Raising a lower bound a few operators at a time: one C–C π bond and one Si–C σ bond of silylacetylene with its C2–Si bond stretched to 2.80 Å, with one electron removed

Silylacetylene (C₂H₄Si, SMILES C#C[SiH3], with its heavy atoms numbered from the left), with its C2–Si bond stretched from 1.85 to 2.80 Å. Bond lengths in Å: C1–C2 1.20. We keep 4 electrons in 4 atom-centred combinations of RHF/def2-SVP orbitals, and freeze the other 26. They are 1 = sp(C2→Si), 2 = p(Si→C2), 3 = pz(C1), 4 = pz(C2).

Let a_p and b_p remove an up and a down electron from orbital p, and E_pq = a_p†a_q + b_p†b_q. Then H = Σ h_pq E_pq + ½ Σ (pq|rs) (E_pq E_rs − δ_qr E_ps) is defined by these rounded integrals, with h_pq = h_qp and (pq|rs) = (qp|rs) = (rs|pq). Any others are set to zero. That can drop small repulsion integrals, apart from their mean field, which we add to h. With that and the rounding, this H is only a model of the active space. Energies are in millihartree.
h11 = −1685, h22 = −915, h33 = −1165, h44 = −1507, h12 = −149, h34 = −160
(11|11) = 642, (11|22) = 273, (11|33) = 287, (11|44) = 545, (22|22) = 397, (22|33) = 147, (22|44) = 221, (33|33) = 618, (33|44) = 355, (44|44) = 624
(12|12) = 10, (13|13) = 4, (14|14) = 69, (24|24) = 2, (34|34) = 7
(11|12) = 9, (11|34) = −20, (22|12) = 3, (22|34) = −3, (33|12) = 4, (33|34) = −11, (44|12) = 4, (44|34) = −11
(13|14) = −11, (14|24) = 3

Here we take one electron away, and keep the same orbitals and geometry.

E₀ is the lowest energy of this finite-basis H for N↑ = 2 up and N↓ = 1 down electrons. Write u_p = a_p†a_p and d_p = b_p†b_p for the occupations. ⟨H⟩ is linear in the moments, the expectation values of normal-ordered products, which make up the reduced density matrices (RDMs). As H is real, we can take the state to be real, so that a product and its adjoint have the same moment. Minimizing ⟨H⟩ over all values of the moments that meet a chosen set of necessary conditions is a semidefinite program, and gives a lower bound (the variational 2-RDM method, or bootstrap).

The N-representability conditions that we impose are:
- Sum rules: ⟨(N↑ − 2)X⟩ = ⟨(N↓ − 1)X⟩ = 0, where X is 1, a_p†a_q or b_p†b_q.
- Box bounds: a product of occupations has a moment between 0 and 1, and any other moment is within ±0.5.
- ⟨A†A⟩ ≥ 0 for each single operator A that is a product of one or two creators or annihilators.
- The square O†O has ⟨O†O⟩ ≥ 0 for every real combination O of the operators in a chosen basis, so that their moment matrix ⟨A†B⟩ is positive semidefinite. It has a block for each way of changing N↑ and N↓: a†a (with b†b and 1), a†b, b†a, aa, ba, bb, a†a†, a†b†, b†b†, a, b, a† and b†. Complete blocks give the P (pair), Q (hole pair) and G (particle–hole) conditions.

This H is small enough to diagonalize, so we do that first. To make a trial state, we take the main kets of the exact lowest state, and optimize and round their amplitudes. This trial state, which we don't normalize, gives an upper bound. In its kets, pq creates the singlet pair a_p†b_q† + a_q†b_p†, pp creates a_p†b_p†, and a lone p creates a_p†.
ψ = 100|11 3⟩ + 79|11 4⟩ + 42|12 4⟩ + 41|12 3⟩ + 11|22 4⟩ − 11|44 3⟩ + 10|22 3⟩ + 4|14 2⟩
Its energy is U ≈ −3590.899, and its correlation energy, counted from the determinant of its most occupied natural orbitals, is 9.9. The orbitals hold 1.69, 0.30, 0.59 and 0.42 electrons. By the gap we mean U minus the lower bound, and by a gain or loss a rise or fall of the lower bound. We also solve with complete blocks beforehand, and use that bound and E₀ to judge our progress and decide when to stop.

We start with the operators that act only within orbitals {3, 4}:
Block a†a: 1, u3, a3†a4, a4†a3, u4, d3, b3†b4, b4†b3, d4
Block a†b: a3†b3, a3†b4, a4†b3, a4†b4
Block b†a: b3†a3, b3†a4, b4†a3, b4†a4
Block aa: a4a3
Block ba: b3a3, b4a3, b3a4, b4a4
Block bb: b4b3
Block a†a†: a3†a4†
Block a†b†: a3†b3†, a3†b4†, a4†b3†, a4†b4†
Block b†b†: b3†b4†
Block a: a3, a4
Block b: b3, b4
Block a†: a3†, a4†
Block b†: b3†, b4†
The bound is then −4023.

At each step we look for single operators or small groups that would rule out the current minimizer, and shortlist them, mainly by cheap estimates that use ψ. We try each candidate by solving again, and keep the one that raises the bound most per operator. Those that we show or work through are picked afterwards: the winner, and a sample that favours large gains and violations. Choices are made before rounding, and ties or very near ties are broken arbitrarily. Gains, losses and computed bounds follow from the rounded gaps, so a very small gain or loss shows as zero. Moments, matrix entries, weights and other diagnostics are each rounded from unrounded values, so they can disagree in the last digits, or show as zero when small. Numbers are computed in floating point unless they are called proved. Proved bounds are rounded outwards, and the windows between them come from the printed numbers, as do percentages. By the minimizer we mean the optimal moments, taken near their analytic centre if they aren't unique.

In tables, O combines the new operators, and perhaps some already in the basis, so that its square has a negative average at the minimizer.

Steps 1 to 3, showing only what we keep:
step | gap | add | O | ⟨O†O⟩ | in ψ | gain
1 | 432 | a1†b1 | a1†b1 − 0.7 a3†b3 + 0.7 a3†b4 | −1.4 | 0.15 | 88
2 | 344 | a1†b1† | a1†b1† + 0.9 a4†b4† | −0.80 | 0.40 | 87
3 | 256.9 | a1†a2, b1†b2, b2†b1 | a1†a2 − 0.8 u4 + 0.8 b1†b2 + 0.8 b2†b1 | −3.2 | 0.75 | 102.2

The dual solution is a certificate: it writes ⟨H⟩ as the bound plus nonnegative terms, such as weighted squares. A term's slack is its value in ψ, so the slacks add up to the gap and show where the bound, or ψ, falls short. In a tight certificate, an operator's square can therefore have a large weight only if the operator nearly annihilates ψ. A certificate's split into squares isn't unique, so squares that we quote in different places can come from different splits.

Step 4. The gap is 154.7. We try 25 candidates, and show 8.
Terms with most slack, taking at most one from each block: 164(0.5 − ⟨a1†a2⟩) has 26; 34(0.5 − ⟨u1b3†b4⟩) has 17; the square of a1†b1† + 0.37 a4†b4† + 0.09 a3†b3† − 0.06 a3†b4† + … with weight 184 has 15.
The off-diagonal moments that lower the minimizer's energy most, relative to ψ, are ⟨a1†a2⟩ = 0.5 (0.34 in ψ; coefficient −298 in ⟨H⟩, counting every term with this moment), ⟨a1†b1†b4a4⟩ = −0.24 (−0.05 in ψ; coefficient 138 in ⟨H⟩), ⟨u1b3†b4⟩ = 0.5 (0.00 in ψ; coefficient −40 in ⟨H⟩) and ⟨b3†b4⟩ = 0.06 (0.00 in ψ; coefficient −320 in ⟨H⟩).
add | O | ⟨O†O⟩ | in ψ | gain
u1 | b4†b3 − 0.8 u1 + 0.8 b3†b4 | −0.86 | 0.55 | 60.7
a2†a1 | a1†a2 + 0.4 a2†a1 − 0.7 | −0.12 | 0.10 | 15.8
u2 | u2 + 0.9 b4†b3 + 0.8 b3†b4 | −1.2 | 0.15 | 60.7
u2, d1, d2 | b4†b3 + 0.9 b3†b4 + 0.8 u2 − 0.7 d1 + 0.7 d2 | −3.5 | 0.44 | 103.7
d2 | d2 + 0.9 b4†b3 + 0.8 b3†b4 | −1.3 | 0.16 | 42.0
b1a1 | b4a4 − 0.7 b4a3 + 0.6 b1a1 | −0.29 | 0.17 | 24.2
b3a2, b4a2 | b3a2 + 0.9 b4a2 | −0.71 | 0.001 | 14.6
a2†b1† | a1†b1† + 0.8 a2†b1† | −0.63 | 0.053 | 9.4
We keep u1, which counts the up electrons in sp(C2→Si). The operator u1 − 2.5 a1†a2 takes an electron from the antibonding combination of sp(C2→Si) and p(Si→C2), φ1 − 2.5φ2 (where φ_p is orbital p), which holds only 0.005 up electrons. So its square averages to only 0.032 in ψ, against 0.85 for u1 alone. The new certificate has u1 in the square of u4 − 0.76 a1†a2 + 0.5 u1 − 0.86 + …, with weight 344, and its cross terms with u1 supply −265 of the coefficient −298 of ⟨a1†a2⟩ in ⟨H⟩.

Step 5. The gap is 94.0. We try 23 candidates.
Off the diagonal, the energy is lowered most by ⟨a1†b1†b4a4⟩ = −0.22 (−0.05 in ψ; coefficient 138 in ⟨H⟩), ⟨a1†a2⟩ = 0.42 (0.34 in ψ; coefficient −298 in ⟨H⟩) and ⟨b1†b2⟩ = 0.42 (0.36 in ψ; coefficient −298 in ⟨H⟩).
As a check, we then solve for each operator not yet in block a†a, with these gains: a1†a3 → 0.0; a1†a4 → 0.0; a2†a1 → 6.4; u2 → 0.0; a2†a3 → 0.0; a2†a4 → 0.0; a3†a1 → 0.0; a3†a2 → 0.0; a4†a1 → 0.0; a4†a2 → 0.0; d1 → 43.0; b1†b3 → 0.0; b1†b4 → 0.0; d2 → 43.0; b2†b3 → 0.0; b2†b4 → 0.0; b3†b1 → 0.0; b3†b2 → 0.0; b4†b1 → 0.0; b4†b2 → 0.0.
And for each not yet in block b†a: b1†a1 → 3.5; b1†a2 → 2.0; b1†a3 → 0.0; b1†a4 → 0.0; b2†a1 → 0.6; b2†a2 → 0.9; b2†a3 → 0.0; b2†a4 → 0.0; b3†a1 → 0.0; b3†a2 → 0.0; b4†a1 → 0.0; b4†a2 → 0.0.
And for each not yet in block ba: b1a1 → 17.2; b2a1 → 2.4; b3a1 → 0.0; b4a1 → 0.0; b1a2 → 2.6; b2a2 → 2.0; b3a2 → 0.0; b4a2 → 0.0; b1a3 → 0.0; b2a3 → 0.0; b1a4 → 0.0; b2a4 → 0.0.
The best of these is also the best of our candidates. We keep d1, which counts the down electrons in sp(C2→Si). To see why d1 and the constant go together, note that d1|11 3⟩ = |11 3⟩. So this ket of ψ is annihilated by d1 − 1. Its square averages to 0.16 in ψ, against 0.84 for d1 alone. The new certificate has d1 in the square of d4 + 0.88 d1 − 0.15 b1†b2 − 1.17 + …, with weight 414, and its cross terms with d1 supply −108 of the coefficient −298 of ⟨b1†b2⟩ in ⟨H⟩.

Step 6. The gap is 51.0. We try 22 candidates, and show 7.
Terms with most slack: the square of a1†b1† + 0.38 a4†b4† − 0.06 a4†b3† − 0.06 a3†b4† + … with weight 185 has 15; the square of u4 + 0.88 u3 + 0.79 d4 − 1.58 + … with weight 246 has 6.
Off the diagonal, the energy is lowered most by ⟨a1†b1†b4a4⟩ = −0.22 (−0.05 in ψ; coefficient 138 in ⟨H⟩), ⟨a1†a2⟩ = 0.42 (0.34 in ψ; coefficient −298 in ⟨H⟩) and ⟨b3†b4⟩ = 0.05 (0.00 in ψ; coefficient −320 in ⟨H⟩).
The minimizer has ⟨a1†b1†b4a4⟩ = −0.22 (−0.05 in ψ; coefficient 138 in ⟨H⟩), ⟨a1†b1†b4a3⟩ = 0.19 (0.04 in ψ; coefficient −22 in ⟨H⟩), ⟨d4a3†a4⟩ = 0.04 (0.00 in ψ; coefficient −22 in ⟨H⟩), ⟨u1d1⟩ = 0.58, ⟨u3d4⟩ = 0.06 and ⟨u4d4⟩ = 0.04. For O = b4a4 − 0.8 b4a3 + 0.5 b1a1,
⟨O†O⟩ = ⟨u4d4⟩ + 0.64⟨u3d4⟩ + 0.25⟨u1d1⟩ − 1.6⟨d4a3†a4⟩ + ⟨a1†b1†b4a4⟩ − 0.8⟨a1†b1†b4a3⟩ = 0.04 + 0.04 + 0.15 − 0.06 − 0.22 − 0.15 = −0.20, against 0.11 in ψ.
Adding b1a1 gains 17.1.
Other candidates:
add | O | ⟨O†O⟩ | in ψ | gain
a1†b2 | a1†b2 − 0.9 a4†b4 | −0.85 | 0.007 | 5.9
a2†b1 | a4†b4 − 0.6 a2†b1 | −0.33 | 0.27 | 4.8
b1†a1 | b4†a4 − 0.8 b4†a3 − 0.6 b1†a1 | −0.080 | 0.058 | 4.5
b2†a2 | b2†a2 − 0.9 b4†a4 | −0.36 | 0.48 | 0.9
b2a2 | b2a2 + b4a4 | −1.0 | 0.01 | 2.0
a2†b1† | a2†b1† + 0.8 a4†b4† + 0.7 a1†b1† | −0.62 | 0.40 | 4.0
We keep b1a1, which takes a pair from sp(C2→Si).

Step 7. The gap is 33.9. We try 22 candidates, and show 9.
Off the diagonal, the energy is lowered most by ⟨a1†a2⟩ = 0.40 (0.34 in ψ; coefficient −298 in ⟨H⟩), ⟨b3†b4⟩ = 0.04 (0.00 in ψ; coefficient −320 in ⟨H⟩) and ⟨a1†b4†b1a4⟩ = −0.09 (−0.01 in ψ; coefficient 138 in ⟨H⟩).
The minimizer has ⟨a2†b4†b2a4⟩ = −0.5 (0.01 in ψ; coefficient 4 in ⟨H⟩), ⟨u2⟩ = 0.20, ⟨u4⟩ = 0.44, ⟨u2d2⟩ = 0 and ⟨u4d4⟩ = 0.03. For O = b2†a2 − 0.8 b4†a4,
⟨O†O⟩ = [⟨u2⟩ − ⟨u2d2⟩] + 0.64[⟨u4⟩ − ⟨u4d4⟩] + 1.6⟨a2†b4†b2a4⟩ = 0.20 + 0.26 − 0.80 = −0.34, against 0.41 in ψ.
Adding b2†a2 would constrain ⟨a2†b4†b2a4⟩, whose box-bound term has slack 2.0. It gains 0.8.
Other candidates:
add | O | ⟨O†O⟩ | in ψ | gain
a1†a4, a4†a2, b2†b4 | b2†b4 + 0.7 a1†a4 + 0.7 a4†a2 | −1.2 | 0.07 | 4.4
a1†b2 | a1†b2 − a4†b4 | −1.0 | 0.01 | 8.2
a1†b2, a2†b1, a2†b2 | a4†b4 − 0.7 a1†b2 − 0.5 a2†b2 − 0.3 a2†b1 | −1.4 | 0.15 | 16.2
a2†b1 | a4†b4 − 0.6 a2†b1 | −0.36 | 0.27 | 3.7
b1†a1 | b4†a4 − 0.9 b4†a3 − 0.4 b1†a1 | −0.057 | 0.030 | 1.9
b2a1 | b4a4 + 0.9 b2a1 | −0.75 | 0.091 | 2.6
b2a1, b1a2, b2a2 | b4a4 + 0.6 b2a2 + 0.5 b2a1 + 0.4 b1a2 | −1.3 | 0.12 | 14.9
b2a2 | b2a2 + b4a4 | −1.0 | 0.01 | 4.0
We keep a1†b2, which moves an electron from p(Si→C2) to sp(C2→Si) and flips its spin. Note that a1†b2|22 4⟩ = a1†b1|12 4⟩. These kets have amplitudes 11 and 42 in ψ, so they cancel in a1†b2 − 0.26 a1†b1. Its square averages to 0.00007 in ψ, against 0.010 for a1†b2 alone. The new certificate has a1†b2 in the square of a1†b2 − 0.18 a1†b1 + …, with weight 338, and its cross terms with a1†b2 supply −121 of the coefficient −298 of ⟨b1†b2⟩ in ⟨H⟩.

Step 8. The gap is 25.71. We try 22 candidates, and show 7.
The minimizer has ⟨a2†b2†b4a4⟩ = −0.5 (0.00 in ψ; coefficient 4 in ⟨H⟩), ⟨u2d2⟩ = 0 and ⟨u4d4⟩ = 0.03. For O = b2a2 + b4a4,
⟨O†O⟩ = ⟨u2d2⟩ + ⟨u4d4⟩ + 2⟨a2†b2†b4a4⟩ = 0.00 + 0.03 − 1.00 = −0.97, against 0.01 in ψ.
Adding b2a2 would constrain ⟨a2†b2†b4a4⟩, whose box-bound term has slack 2.0. It gains 3.40.
Other candidates:
add | O | ⟨O†O⟩ | in ψ | gain
a4†a2, b1†b4 | a4†a2 + b1†b4 | −0.86 | 0.045 | 2.56
a2†b1 | a4†b4 − 0.6 a2†b1 | −0.35 | 0.27 | 4.98
a2†b2 | a4†b4 − 0.9 a2†b2 | −0.73 | 0.13 | 3.88
b2a1 | b4a4 + 0.9 b2a1 | −0.76 | 0.091 | 2.72
b2a1, b1a2, b2a2 | b4a4 + 0.6 b2a2 + 0.5 b2a1 + 0.5 b1a2 | −1.4 | 0.15 | 9.59
b1a2 | b4a4 + 0.9 b1a2 | −0.74 | 0.079 | 2.63
We keep a2†b1, which moves an electron from sp(C2→Si) to p(Si→C2) and flips its spin. Note that a1†b2|22 3⟩ = −a2†b1|11 3⟩. These kets have amplitudes 10 and 100 in ψ, so they cancel in a1†b2 + 0.1 a2†b1. Its square averages to 0.00041 in ψ, against 0.010 for a1†b2 alone. The new certificate has a2†b1 in the square of a1†b2 − 0.18 a4†b4 + 0.06 a2†b1 − 0.03 a1†b1, with weight 273, and its cross terms with a2†b1 supply all of the coefficient 6 of ⟨a2†b4†b1a4⟩ in ⟨H⟩.

Step 9. The gap is 20.73. We try 22 candidates, and show 7.
Terms with most slack: the square of a4†b4 − 0.51 a1†b1 − 0.18 a4†b3 − 0.18 a3†b4 + … with weight 134 has 3.5; 6.0(0.5 + ⟨a1†b2†b4a4⟩) has 2.9.
Off the diagonal, the energy is lowered most by ⟨b3†b4⟩ = 0.04 (0.00 in ψ; coefficient −320 in ⟨H⟩), ⟨a1†b4†b1a4⟩ = −0.08 (−0.01 in ψ; coefficient 138 in ⟨H⟩) and ⟨a1†a2⟩ = 0.376 (0.344 in ψ; coefficient −298 in ⟨H⟩).
The minimizer has ⟨a2†b2†b4a4⟩ = −0.5 (0.00 in ψ; coefficient 4 in ⟨H⟩), ⟨u2d2⟩ = 0.00 and ⟨u4d4⟩ = 0.03. For O = b2a2 + b4a4,
⟨O†O⟩ = ⟨u2d2⟩ + ⟨u4d4⟩ + 2⟨a2†b2†b4a4⟩ = 0.00 + 0.03 − 1.00 = −0.97, against 0.01 in ψ.
Adding b2a2 would constrain ⟨a2†b2†b4a4⟩, whose box-bound term has slack 2.0. It gains 2.27.
Other candidates:
add | O | ⟨O†O⟩ | in ψ | gain
a4†a2, b1†b4 | a4†a2 + b1†b4 | −0.86 | 0.045 | 2.56
a2†b2 | a4†b4 − 0.9 a2†b2 | −0.75 | 0.13 | 3.04
b1†a4, b4†a2 | b1†a4 − b4†a2 | −0.69 | 0.19 | 2.06
b1a2 | b4a4 + 0.9 b1a2 | −0.74 | 0.079 | 2.65
a1†b2†, a2†b2† | a1†b2† + 0.8 a4†b4† + 0.7 a2†b2† | −1.0 | 0.39 | 4.48
a2†b1† | a2†b1† + a4†b4† + 0.7 a3†b4† | −0.69 | 0.24 | 4.38
We keep a2†b1†, which puts a pair into sp(C2→Si) and p(Si→C2). Note that a1†b1†|22 4⟩ = −a2†b1†|12 4⟩. These kets have amplitudes 11 and 42 in ψ, so they cancel in a1†b1† + 0.26 a2†b1†. Its square averages to 0.0056 in ψ, against 0.015 for a1†b1† alone. The new certificate has a2†b1† in the square of a1†b1† + 0.3 a2†b1† + 0.1 a4†b4†, with weight 98, and its cross terms with a2†b1† supply −59 of the coefficient −298 of ⟨a1†a2⟩ in ⟨H⟩.

Step 10. The gap is 16.35. We try 22 candidates, and show 11.
Slack in each block or other part of the certificate, leaving out any that rounds to zero: box bounds 6.9, a†a 4.0, a†b 3.4, ba 1.4, a†b† 0.7.
The minimizer has ⟨a1†b2†b4a4⟩ = −0.5 (−0.02 in ψ; coefficient 6 in ⟨H⟩), ⟨u4⟩ = 0.43, ⟨d2⟩ = 0.15, ⟨u1u4⟩ = 0.33 and ⟨d2d4⟩ = 0. For O = a1†a4 + b4†b2,
⟨O†O⟩ = [⟨u4⟩ − ⟨u1u4⟩] + [⟨d2⟩ − ⟨d2d4⟩] + 2⟨a1†b2†b4a4⟩ = 0.10 + 0.15 − 1.00 = −0.75, against 0.19 in ψ.
Adding a1†a4 and b4†b2 would constrain ⟨a1†b2†b4a4⟩, whose box-bound term has slack 2.9. They gain 2.25, though neither helps alone.
Other candidates:
add | O | ⟨O†O⟩ | in ψ | gain
a1†a4, a2†a4, b4†b2 | b4†b2 + 0.8 a1†a4 + 0.7 a2†a4 | −1.3 | 0.17 | 4.44
a2†a4, b2†b4 | b2†b4 + 0.8 a2†a4 | −0.54 | 0.24 | 1.46
a4†a2, b2†b4 | a4†a2 + b2†b4 | −0.88 | 0.074 | 1.76
a1†b4, a4†b2 | a1†b4 − a4†b2 | −0.92 | 0.043 | 2.79
a2†b2 | a4†b4 − 0.9 a2†b2 | −0.75 | 0.13 | 2.89
b1†a2 | b1†a2 + 0.8 b4†a4 − 0.7 b4†a3 | −0.27 | 0.016 | 2.07
b2a1 | b4a4 + 0.9 b2a1 | −0.76 | 0.091 | 2.74
b2a2 | b2a2 + b4a4 | −1.0 | 0.01 | 2.65
a1†b2†, a2†b2† | a1†b2† + 0.8 a4†b4† + 0.6 a2†b2† | −0.92 | 0.36 | 5.02
a2†b2† | a4†b4† + 0.8 a3†b4† + 0.6 a2†b2† | −0.30 | 0.32 | 0.80
We keep a2†b2, which flips the spin in p(Si→C2). The operator a2†b2 + 2.5 a1†b2 puts an electron into the bonding combination of p(Si→C2) and sp(C2→Si), φ2 + 2.5φ1, which already holds 0.99 up electrons. So its square averages to only 0.020 in ψ, against 0.15 for a2†b2 alone. The new certificate has a2†b2 in the square of a1†b2 + 0.38 a2†b2 − 0.1 a2†b1 − 0.019 a4†b4 + …, with weight 286, and its cross terms with a2†b2 supply all of the coefficient 4 of ⟨a2†b4†b2a4⟩ in ⟨H⟩.

Step 11. The gap is 13.46. We try 22 candidates, and show 9.
Terms with most slack: the square of a4†b4 − 0.39 a1†b1 − 0.18 a3†b4 − 0.18 a4†b3 + … with weight 138 has 3.0; 6.0(0.5 + ⟨a1†b2†b4a4⟩) has 2.9.
Off the diagonal, the energy is lowered most by ⟨b3†b4⟩ = 0.028 (0.000 in ψ; coefficient −320 in ⟨H⟩), ⟨a1†b4†b1a4⟩ = −0.07 (−0.01 in ψ; coefficient 138 in ⟨H⟩), ⟨a1†a2⟩ = 0.367 (0.344 in ψ; coefficient −298 in ⟨H⟩) and ⟨a1†b1†b4a4⟩ = −0.076 (−0.047 in ψ; coefficient 138 in ⟨H⟩).
The minimizer has ⟨a1†b2†b4a4⟩ = −0.5 (−0.02 in ψ; coefficient 6 in ⟨H⟩), ⟨d2⟩ = 0.14, ⟨d4⟩ = 0.05, ⟨u1d4⟩ = 0.03 and ⟨u4d2⟩ = 0.08. For O = a1†b4 − a4†b2,
⟨O†O⟩ = [⟨d4⟩ − ⟨u1d4⟩] + [⟨d2⟩ − ⟨u4d2⟩] + 2⟨a1†b2†b4a4⟩ = 0.02 + 0.06 − 1.00 = −0.92, against 0.043 in ψ.
Adding a1†b4 and a4†b2 gains 2.80, though neither helps alone.
Other candidates:
add | O | ⟨O†O⟩ | in ψ | gain
a1†a4, b4†b2 | a1†a4 + b4†b2 | −0.75 | 0.19 | 2.25
b1†a2 | b1†a2 + 0.8 b4†a4 − 0.7 b4†a3 | −0.27 | 0.016 | 1.98
b2†a2 | b4†a4 − 0.9 b4†a3 + 0.5 b2†a2 | −0.044 | 0.040 | 0.43
b2†a4, b4†a2 | b4†a2 − 0.8 b2†a4 | −0.43 | 0.35 | 1.08
b2a1 | b4a4 + 0.9 b2a1 | −0.77 | 0.091 | 2.75
b2a2 | b2a2 + b4a4 | −1.0 | 0.01 | 2.29
a1†a4†, a2†a4† | a1†a4† + 0.4 a2†a4† | −0.037 | 0.0018 | 0.67
a1†b2† | a1†b2† + 0.9 a4†b4† + 0.6 a3†b4† | −0.66 | 0.22 | 2.39
We keep b2a1, which takes a pair from sp(C2→Si) and p(Si→C2). The operator b2a1 − 0.4 b1a1 takes an electron from the antibonding combination of p(Si→C2) and sp(C2→Si), φ2 − 0.4φ1, which holds only 0.006 down electrons. So its square averages to only 0.0047 in ψ, against 0.15 for b2a1 alone. The new certificate has b2a1 in the square of b2a1 + 0.51 b4a4 − 0.39 b1a1, with weight 5.8, and its cross terms with b2a1 supply all of the coefficient 6 of ⟨a1†b2†b4a4⟩ in ⟨H⟩.

If a square averages to −v at the minimizer, forcing it up to zero should raise the bound by about kv²/2, where k is its stiffness. A new operator often gains more than that, since it allows other squares too. One extra solve gives the stiffness of every square: 1/k = gᵀ(∇²Φ)⁻¹g, where g is the gradient of that average with respect to the independent moments, and Φ = −μ Σ log det is the interior-point solver's barrier, summed over the blocks and scalar inequalities, at the central path's point with μ = gap/200. These estimates can be a poor guide, so we leave them out at steps where box bounds account for much of the gap, and out of a step's table, or its set of worked examples, if that has an estimate far above the gap.

Step 12. The gap is 10.71. We try 22 candidates, and show 9.
(a) The minimizer has ⟨u2u4⟩ = 0.102 (0.068 in ψ), ⟨a1†a2⟩ = 0.367 (0.344 in ψ; coefficient −298 in ⟨H⟩), ⟨u1⟩ = 0.83, ⟨u2⟩ = 0.167, ⟨u1u4⟩ = 0.32 and ⟨u4a1†a2⟩ = 0.138. For O = a4†a2 − 0.4 a4†a1,
⟨O†O⟩ = [⟨u2⟩ − ⟨u2u4⟩] + 0.16[⟨u1⟩ − ⟨u1u4⟩] − 0.8[⟨a1†a2⟩ − ⟨u4a1†a2⟩] = 0.065 + 0.082 − 0.183 = −0.036, against 0.0026 in ψ.
Adding a4†a1 and a4†a2 would give the enlarged matrix the lowest eigenvalue −0.033, whose eigenvector's square has stiffness 1500, which suggests a gain of 0.82. They gain 0.68, though neither helps alone.
(b) The minimizer has ⟨a2†b2†b4a4⟩ = −0.5 (0.00 in ψ; coefficient 4 in ⟨H⟩), ⟨u2d2⟩ = 0.01 and ⟨u4d4⟩ = 0.02. For O = b2a2 + b4a4,
⟨O†O⟩ = ⟨u2d2⟩ + ⟨u4d4⟩ + 2⟨a2†b2†b4a4⟩ = 0.01 + 0.02 − 1.00 = −0.97, against 0.01 in ψ.
Adding b2a2 would give eigenvalue −0.49 and stiffness 160, so we expect 19, except that a gain can't exceed the gap. It gains 2.44.
(c) The minimizer has ⟨d4⟩ = 0.05 and ⟨d2d4⟩ = 0. For O = a4†a2 + b2†b4,
⟨O†O⟩ = [⟨u2⟩ − ⟨u2u4⟩] + [⟨d4⟩ − ⟨d2d4⟩] + 2⟨a2†b2†b4a4⟩ = 0.07 + 0.05 − 1.00 = −0.88, against 0.074 in ψ.
Adding a4†a2 and b2†b4 would give eigenvalue −0.44 and stiffness 270, so we expect 26, except that a gain can't exceed the gap. They gain 1.76, though neither helps alone.
Gains from other candidates: a2†b4 and a4†b2 → 1.81; b1†a1 → 0.71; b1†a2 → 1.99; b2†a4, b4†a1 and b4†a2 → 1.95; a4a1 and a3a2 → 0.44; b1a2 → 1.00.
We keep b2a2, which takes a pair from p(Si→C2). Note that b2a2|22 4⟩ = b2a1|12 4⟩. These kets have amplitudes 11 and 42 in ψ, so they cancel in b2a2 − 0.26 b2a1. Its square averages to 0.00002 in ψ, against 0.010 for b2a2 alone. The new certificate has b2a2 in the square of b2a2 − 0.29 b2a1 + 0.008 b4a4 + …, with weight 251, and its cross terms with b2a2 supply all of the coefficient 4 of ⟨a2†b2†b4a4⟩ in ⟨H⟩.

Step 13. The gap is 8.27. We try 22 candidates, and show 10.
Slack by part: a†a 2.8, a†b 3.1, ba 1.7, a†b† 0.7.
Terms with most slack: the square of a4†b4 − 0.35 a1†b1 − 0.19 a3†b4 − 0.18 a4†b3 + … with weight 139 has 3.1; the square of u3 − 0.41 d4 − 0.34 a3†a4 + 0.33 a4†a3 + … with weight 218 has 1.5.
(a) The minimizer has ⟨a2†b4†b1a4⟩ = 0.14 (0.01 in ψ; coefficient 6 in ⟨H⟩) and ⟨a2†b4†b1a3⟩ = −0.05 (0.02 in ψ; coefficient 0 in ⟨H⟩). For A = b1†a2, B = b4†a4 and C = b4†a3,
⟨A†A⟩ = ⟨u2⟩ − ⟨u2d1⟩ = 0.03
⟨A†B⟩ = −⟨a2†b4†b1a4⟩ = −0.14, ⟨B†B⟩ = ⟨u4⟩ − ⟨u4d4⟩ = 0.40
⟨A†C⟩ = −⟨a2†b4†b1a3⟩ = 0.05, ⟨B†C⟩ = ⟨a3†a4⟩ − ⟨d4a3†a4⟩ = 0.47, ⟨C†C⟩ = ⟨u3⟩ − ⟨u3d4⟩ = 0.54
So O = A + 0.9B − 0.7C has ⟨O†O⟩ = −0.30, against 0.015 in ψ.
Adding b1†a2 would give eigenvalue −0.16 and stiffness 260, so we expect 3.3. It gains 2.01.
(b) The minimizer has ⟨a2†b1†b4a4⟩ = 0.12 (−0.02 in ψ; coefficient 6 in ⟨H⟩), ⟨u1d1⟩ = 0.64, ⟨u2d1⟩ = 0.14, ⟨u4d4⟩ = 0.02, ⟨d1a1†a2⟩ = 0.30 and ⟨a1†b1†b4a4⟩ = −0.08. For O = b1a2 − b4a4 − 0.5 b1a1,
⟨O†O⟩ = ⟨u2d1⟩ + ⟨u4d4⟩ + 0.25⟨u1d1⟩ − 2⟨a2†b1†b4a4⟩ − ⟨d1a1†a2⟩ + ⟨a1†b1†b4a4⟩ = 0.14 + 0.02 + 0.16 − 0.24 − 0.30 − 0.08 = −0.30, against less than 0.001 in ψ.
Adding b1a2 would give eigenvalue −0.20 and stiffness 42, so we expect 0.84. It gains 1.64.
(c) The minimizer has ⟨u1u4⟩ = 0.324 (0.346 in ψ), ⟨a1†a2⟩ = 0.369 (0.344 in ψ; coefficient −298 in ⟨H⟩), ⟨u4⟩ = 0.427 (0.418 in ψ), ⟨u1⟩ = 0.831, ⟨u2⟩ = 0.17, ⟨u2u4⟩ = 0.10 and ⟨u4a1†a2⟩ = 0.140. For O = a1†a4† + 0.4 a2†a4†,
⟨O†O⟩ = [1 − ⟨u1⟩ − ⟨u4⟩ + ⟨u1u4⟩] + 0.16[1 − ⟨u2⟩ − ⟨u4⟩ + ⟨u2u4⟩] + 0.8[⟨u4a1†a2⟩ − ⟨a1†a2⟩] = 0.066 + 0.080 − 0.183 = −0.037, against 0.0018 in ψ.
Adding a1†a4† and a2†a4† would give eigenvalue −0.031 and stiffness 1500, so we expect 0.72. They gain 0.68, though neither helps alone.
Gains from other candidates: a2†a1 → 1.77; a2†a3, a2†a4 and b1†b4 → 1.87; a4†a1 and a4†a2 → 0.68; a4†a1, a4†a2 and b4†b1 → 2.01; b4a2, b1a3 and b1a4 → 2.37; a1†a4† and a2†a3† → 0.45; a1†b2† → 0.07.
We keep b1†a2, which moves an electron from p(Si→C2) to sp(C2→Si) and flips its spin.

Step 14. The gap is 6.26. We try 22 candidates, and show 9.
(a) The minimizer has ⟨u1u3⟩ = 0.519 (0.504 in ψ), ⟨u3⟩ = 0.571 (0.586 in ψ), ⟨u3a1†a2⟩ = 0.225 (0.195 in ψ; coefficient 8 in ⟨H⟩), ⟨u1⟩ = 0.840, ⟨u1u2⟩ = 0, ⟨u3u4⟩ = 0.000, ⟨u1a3†a4⟩ = 0.400 and ⟨a1†a4†a3a2⟩ = 0.165. For O = u1 − u3 − 0.8 a4†a3 + 0.4 a2†a1,
⟨O†O⟩ = ⟨u1⟩ + ⟨u3⟩ + 0.64[⟨u3⟩ − ⟨u3u4⟩] + 0.16[⟨u1⟩ − ⟨u1u2⟩] − 2⟨u1u3⟩ − 1.6⟨u1a3†a4⟩ − 0.8⟨u3a1†a2⟩ − 0.64⟨a1†a4†a3a2⟩ = 1.911 (diagonal) − 1.964 (cross terms) = −0.053, against 0.015 in ψ.
Adding a2†a1 would give eigenvalue −0.035 and stiffness 2200, so we expect 1.3. It gains 1.83.
(b) The minimizer has ⟨a2†b1†b4a4⟩ = 0.16 (−0.02 in ψ; coefficient 6 in ⟨H⟩), ⟨u1d1⟩ = 0.68, ⟨u2d1⟩ = 0.14, ⟨u4d4⟩ = 0.01, ⟨d1a1†a2⟩ = 0.31 and ⟨a1†b1†b4a4⟩ = −0.09. For O = b4a4 − 0.9 b1a2 + 0.4 b1a1,
⟨O†O⟩ = ⟨u4d4⟩ + 0.81⟨u2d1⟩ + 0.16⟨u1d1⟩ − 1.8⟨a2†b1†b4a4⟩ + 0.8⟨a1†b1†b4a4⟩ − 0.72⟨d1a1†a2⟩ = 0.01 + 0.11 + 0.11 − 0.29 − 0.07 − 0.22 = −0.35, against 0.003 in ψ.
Adding b1a2 would give eigenvalue −0.26 and stiffness 32, so we expect 1.1. It gains 1.88.
Gains from other candidates: a3†a1, a4†a2 and b1†b4 → 1.85; a4†a1, a4†a2 and b1†b4 → 2.17; a4†a1, a4†a2 and b4†b2 → 1.50; b1†a1 → 1.02; b2†a2 → 0.26; a3a1 and a3a2 → 1.06; a1†a4† and a2†a4† → 1.06.
We keep b1a2, which takes a pair from sp(C2→Si) and p(Si→C2). The operator b1a2 − 0.4 b1a1 takes an electron from the antibonding combination of p(Si→C2) and sp(C2→Si), φ2 − 0.4φ1, which holds only 0.005 up electrons. So its square averages to only 0.0018 in ψ, against 0.13 for b1a2 alone. The new certificate has b1a2 in the square of b1a2 − 0.53 b2a2 − 0.35 b1a1 − 0.1 b2a1 + …, with weight 115.

Step 15. The gap is 4.38. We try 22 candidates, and show 8.
Slack by part: box bounds 0.04, single operators 0.21, a†a 1.69, a†b 0.79, b†a 0.24, ba 0.37, a†a† 0.04, a†b† 1.00.
Terms with most slack: the square of u4 + 0.98 d4 + 0.93 d1 − 1.34 + … with weight 140 has 1.1; the square of a1†b1† + 0.32 a2†b1† − 0.11 a3†b4† + 0.04 a4†b4† + … with weight 308 has 0.8; the square of a4†b4 − 0.46 a4†b3 + 0.27 a3†b4 + 0.24 a3†b3 + … with weight 147 has 0.7.
Off the diagonal, the energy is lowered most by ⟨a1†b4†b1a4⟩ = −0.027 (−0.007 in ψ; coefficient 138 in ⟨H⟩), ⟨a1†b1†b4a4⟩ = −0.065 (−0.047 in ψ; coefficient 138 in ⟨H⟩), ⟨b3†b4⟩ = 0.005 (0.000 in ψ; coefficient −320 in ⟨H⟩) and ⟨a1†a2⟩ = 0.349 (0.344 in ψ; coefficient −298 in ⟨H⟩).
add | lowest eigenvector of the enlarged matrix | eigenvalue −v | eigenvector's square in ψ | k | kv²/2 | gain
a1†a3, a2†a3 | 0.9 a1†a3 + 0.4 a2†a3 | −0.027 | 0.0071 | 1700 | 0.62 | 0.46
a1†a3, a2†a3, b4†b1 | 0.9 a1†a3 + 0.4 a2†a3 − 0.07 b4†b1 | −0.031 | 0.0054 | 1600 | 0.77 | 0.61
a2†a1 | 0.6 u1 − 0.4 u3 − 0.4 a4†a3 + 0.3 a2†a1 + … | −0.031 | 0.0032 | 2100 | 1.0 | 1.14
b1†a1, b2†a1 | 0.7 b1†a2 − 0.6 b1†a1 + 0.3 b4†a4 − 0.2 b2†a1 + … | −0.010 | 0.0046 | 8000 | 0.40 | 0.88
b1†a1, b2†a1, b2†a2 | 0.6 b1†a2 − 0.6 b1†a1 − 0.3 b2†a1 + 0.3 b4†a4 + … | −0.012 | 0.0051 | 5700 | 0.41 | 1.01
a3a1, a3a2 | 0.9 a3a2 − 0.4 a3a1 | −0.028 | 0.0019 | 1600 | 0.63 | 0.46
a1†a4†, a2†a4† | 0.9 a1†a4† + 0.4 a2†a4† | −0.028 | 0.0019 | 1600 | 0.63 | 0.46
a2†b2† | 0.7 a1†b1† + 0.7 a2†b1† + 0.2 a2†b2† + 0.1 a4†b4† + … | −0.0079 | 0.0027 | 29000 | 0.90 | 1.01
We keep a2†a1, which moves an electron from sp(C2→Si) to p(Si→C2).

Step 16. The gap is 3.24. We try 22 candidates, and show 9.
Terms with most slack: the square of u4 + 0.91 d1 − 0.78 b1†b2 − 1.64 + … with weight 214 has 0.9; the square of a4†b4 − 0.44 a4†b3 + 0.26 a3†b4 − 0.22 a1†b1 + … with weight 167 has 0.6.
(a) The minimizer has ⟨d1⟩ = 0.820 (0.836 in ψ) and ⟨a3†b2†b1a4⟩ = 0.147 (0.156 in ψ; coefficient 0 in ⟨H⟩). For A = a4†b1, B = a3†b1 and C = a4†b2,
⟨A†A⟩ = ⟨d1⟩ − ⟨u4d1⟩ = 0.496
⟨A†B⟩ = −⟨d1a3†a4⟩ = −0.4027, ⟨B†B⟩ = ⟨d1⟩ − ⟨u3d1⟩ = 0.324
⟨A†C⟩ = ⟨b1†b2⟩ − ⟨u4b1†b2⟩ = 0.1891, ⟨B†C⟩ = −⟨a3†b2†b1a4⟩ = −0.1471, ⟨C†C⟩ = ⟨d2⟩ − ⟨u4d2⟩ = 0.072
So O = A + 0.8B − 0.8C has ⟨O†O⟩ = −0.0092, against 0.0010 in ψ.
Adding a3†b1, a4†b1 and a4†b2 would give eigenvalue −0.0048 and stiffness 13000, so we expect 0.15. They gain 0.47, though none of them helps alone.
(b) The minimizer has ⟨u1d1⟩ = 0.684 (0.701 in ψ) and ⟨u2⟩ = 0.155 (0.145 in ψ). For A = a1†b1†, B = a2†b1†, C = a2†b2† and D = a3†b4†,
⟨A†A⟩ = 1 − ⟨u1⟩ − ⟨d1⟩ + ⟨u1d1⟩ = 0.0194
⟨A†B⟩ = −⟨a1†a2⟩ + ⟨d1a1†a2⟩ = −0.0429, ⟨B†B⟩ = 1 − ⟨u2⟩ − ⟨d1⟩ + ⟨u2d1⟩ = 0.1606
⟨A†C⟩ = ⟨a1†b1†b2a2⟩ = 0.0727, ⟨B†C⟩ = −⟨b1†b2⟩ + ⟨u2b1†b2⟩ = −0.3192, ⟨C†C⟩ = 1 − ⟨u2⟩ − ⟨d2⟩ + ⟨u2d2⟩ = 0.692
⟨A†D⟩ = ⟨a1†b1†b4a3⟩ = 0.051, ⟨B†D⟩ = ⟨a2†b1†b4a3⟩ = 0.024, ⟨C†D⟩ = ⟨a2†b2†b4a3⟩ = 0.007, ⟨D†D⟩ = 1 − ⟨u3⟩ − ⟨d4⟩ + ⟨u3d4⟩ = 0.42
So O = A + 0.8B + 0.3C − 0.2D has ⟨O†O⟩ = −0.0059, against 0.0064 in ψ.
Adding a2†b2† would give eigenvalue −0.0044 and stiffness 16000, so we expect 0.15. It gains 0.34.
Gains from other candidates: a3†b1 and a4†b1 → 0.06; b1†a1 and b2†a1 → 0.29; b1†a1, b2†a1 and b2†a2 → 0.39; b3a1 and b3a2 → 0.03; b4a1, b4a2 and b1a4 → 0.34; b4a1, b1a3 and b1a4 → 0.28; b4b1, b3b2 and b4b2 → 0.05.
We keep a2†b2†, which puts a pair into p(Si→C2). The operator a2†b2† + 2.3 a2†b1† puts an electron into the bonding combination of p(Si→C2) and sp(C2→Si), φ2 + 2.3φ1, which already holds 0.99 down electrons. So its square averages to only 0.048 in ψ, against 0.71 for a2†b2† alone. The new certificate has a2†b2† in the square of a1†b1† + 0.42 a2†b1† + 0.09 a4†b4† + 0.08 a2†b2† + …, with weight 261, and its cross terms with a2†b2† supply 3.7 of the coefficient 4 of ⟨a2†b2†b4a4⟩ in ⟨H⟩.

Step 17. The gap is 2.904. We try 22 candidates, and show 12.
(a) The minimizer has ⟨a1†b4†b1a4⟩ = −0.023 (−0.007 in ψ; coefficient 138 in ⟨H⟩) and ⟨a2†b1†b4a4⟩ = −0.026 (−0.019 in ψ; coefficient 6 in ⟨H⟩). For A = b1†b4, B = a4†a2 and C = a1†a4,
⟨A†A⟩ = ⟨d4⟩ − ⟨d1d4⟩ = 0.0091
⟨A†B⟩ = ⟨a2†b1†b4a4⟩ = −0.026, ⟨B†B⟩ = ⟨u2⟩ − ⟨u2u4⟩ = 0.067
⟨A†C⟩ = ⟨a1†b4†b1a4⟩ = −0.023, ⟨B†C⟩ = 0, ⟨C†C⟩ = ⟨u4⟩ − ⟨u1u4⟩ = 0.09
So O = A + 0.4B + 0.2C has ⟨O†O⟩ = −0.0066, against 0.0030 in ψ.
Adding a1†a4, a4†a2 and b1†b4 would give eigenvalue −0.0056 and stiffness 11000, so we expect 0.17. They gain 0.263, though none of them helps alone.
(b) The minimizer has ⟨u1d1⟩ = 0.691 (0.701 in ψ) and ⟨a1†b1†b4a3⟩ = 0.049 (0.038 in ψ; coefficient −22 in ⟨H⟩). For A = a1†b1†, B = a1†b2†, C = a3†b4† and D = a2†b2†,
⟨A†A⟩ = 1 − ⟨u1⟩ − ⟨d1⟩ + ⟨u1d1⟩ = 0.01605
⟨A†B⟩ = −⟨b1†b2⟩ + ⟨u1b1†b2⟩ = −0.03594, ⟨B†B⟩ = 1 − ⟨u1⟩ − ⟨d2⟩ + ⟨u1d2⟩ = 0.1451
⟨A†C⟩ = ⟨a1†b1†b4a3⟩ = 0.0493, ⟨B†C⟩ = ⟨a1†b2†b4a3⟩ = 0.0229, ⟨C†C⟩ = 1 − ⟨u3⟩ − ⟨d4⟩ + ⟨u3d4⟩ = 0.419
⟨A†D⟩ = ⟨a1†b1†b2a2⟩ = 0.0797, ⟨B†D⟩ = −⟨a1†a2⟩ + ⟨d2a1†a2⟩ = −0.3074, ⟨C†D⟩ = ⟨a2†b2†b4a3⟩ = 0.006, ⟨D†D⟩ = 1 − ⟨u2⟩ − ⟨d2⟩ + ⟨u2d2⟩ = 0.694
So O = A + 0.46B − 0.14C + 0.1D has ⟨O†O⟩ = −0.00042, against 0.0014 in ψ.
Adding a1†b2† would give eigenvalue −0.0010 and stiffness 170000, so we expect 0.085. It gains 0.245.
Gains from other candidates: a1†a3, a4†a2 and b1†b4 → 0.006; a1†b4, a3†b2 and a4†b2 → 0.142; a1†b4 and a4†b2 → 0.094; a3†b1, a4†b1 and a4†b2 → 0.369; a3†b2 and a4†b2 → 0.054; b4a2 and b2a3 → 0.058; b1a3, b2a3 and b1a4 → 0.365; b3b1 and b4b1 → 0.030; b4b1, b3b2 and b4b2 → 0.038; b3b2 and b4b2 → 0.030.
We keep a1†b2†, which puts a pair into sp(C2→Si) and p(Si→C2). The new certificate has a1†b2† in the square of a1†b1† + 0.37 a2†b1† + 0.32 a1†b2† + 0.2 a2†b2† + …, with weight 250, and its cross terms with a1†b2† supply −161 of the coefficient −298 of ⟨b1†b2⟩ in ⟨H⟩.

Step 18. The gap is 2.659. We try 22 candidates, and show 7.
Off the diagonal, the energy is lowered most by ⟨a1†b4†b1a4⟩ = −0.023 (−0.007 in ψ; coefficient 138 in ⟨H⟩), ⟨a1†b1†b4a4⟩ = −0.055 (−0.047 in ψ; coefficient 138 in ⟨H⟩) and ⟨b3†b4⟩ = 0.0016 (0.0000 in ψ; coefficient −320 in ⟨H⟩).
Gains from some candidates: a1†a3, a4†a2 and b1†b4 → 0.000; a2†a4, a4†a2 and b1†b4 → 0.243; a1†b4, a3†b1, a4†b1 and a4†b2 → 0.482; a3†b1, a4†b1 and a4†b2 → 0.338; b2†a2 → 0.054; b4a2, b1a3, b2a3 and b1a4 → 0.475; b3b1 and b4b1 → 0.022.
A larger group can help where its members can't. So when progress is slow, we may also add many of a block's operators at once, and repeatedly drop those that the certificate needs least. Of the groups along the way that are small enough for one step (never over 14) and keep over 15% of the gain that the pruning starts with, we take the one that gains most per operator. Blocks that are hardly violated or lack fewer than four operators are left out. A dash means that the operators added gain too little to be worth pruning, or that pruning left no such group.
block | lowest eigenvalue if complete | missing operators | gain from all | group left by pruning | its gain | per operator
a†a | −0.017 | 18 | 2.041 | a1†a3, a1†a4, a2†a3, a3†a1, a4†a1, a4†a2, b4†b1 | 1.438 | 0.205
a†b | −0.0064 | 8 | 1.500 | a3†b1, a3†b2, a4†b1, a4†b2 | 1.053 | 0.263
b†a | −0.0039 | 11 | 0.187 | – | – | –
aa | −0.0017 | 5 | 0.015 | – | – | –
ba | −0.0073 | 8 | 1.544 | b4a2, b1a3, b2a3, b1a4, b2a4 | 1.140 | 0.228
bb | −0.0030 | 5 | 0.040 | – | – | –
a†a† | −0.0017 | 5 | 0.015 | – | – | –
a†b† | −0.0027 | 8 | 0.058 | – | – | –
We keep a3†b1, a3†b2, a4†b1 and a4†b2.

Step 19, showing only what we keep:
step | gap | add | O | ⟨O†O⟩ | in ψ | gain
19 | 1.606 | a2†b4 | a2†b4 − 0.8 a3†b2 − 0.36 a4†b1 | −0.0035 | 0.0013 | 0.128

With 24 operators added, the bound is −3592.377 and the gap is 1.478. We stop here to keep the program small.

Gains from completing one block: a†a → 1.253; a†b → 0.319; b†a → 0.254; aa → 0.072; ba → 0.654; bb → 0.092; a†a† → 0.072; a†b† → 0.000; b†b† → 0.000.
Completing every block, which gives all of P, Q and G, would leave a gap of 0.065. Adding the T1 and T2 conditions as well, ⟨O†O + OO†⟩ ≥ 0 for every cubic O, would leave 0.055.

The sum-of-squares certificate for the conditions that we chose, rounded to rational numbers and verified in exact arithmetic, proves E₀ ≥ −3592.378. These are some of its main squares:
weight | operator | slack
279 | a1†b1† + 0.35 a2†b1† + 0.31 a1†b2† + 0.17 a2†b2† + … | 0.08
226 | a1†b1 + 0.32 a2†b1 − 0.31 a4†b4 + 0.29 a2†b2 + … | 0.03
199 | a3†b2 + 0.54 a4†b2 + 0.31 a4†b1 − 0.23 a2†b4 + … | 0.005
160 | d1 − 0.93 b1†b2 + 0.85 u4 − 1.35 + … | 0.22
125 | a4†b1 + 0.83 a3†b1 − 0.81 a4†b2 + … | 0.01
21 | b4†a4 − 0.81 b4†a3 + 0.6 b1†a2 + 0.12 b3†a4 + … | 0.19

With the trial state, we have proved −3592.378 ≤ E₀ ≤ −3590.898, a window of 1.480, or 15% of ψ's correlation energy. Our earlier diagonalization gave E₀ ≈ −3590.954, so the lower bound is off by 1.424 and the upper by 0.056.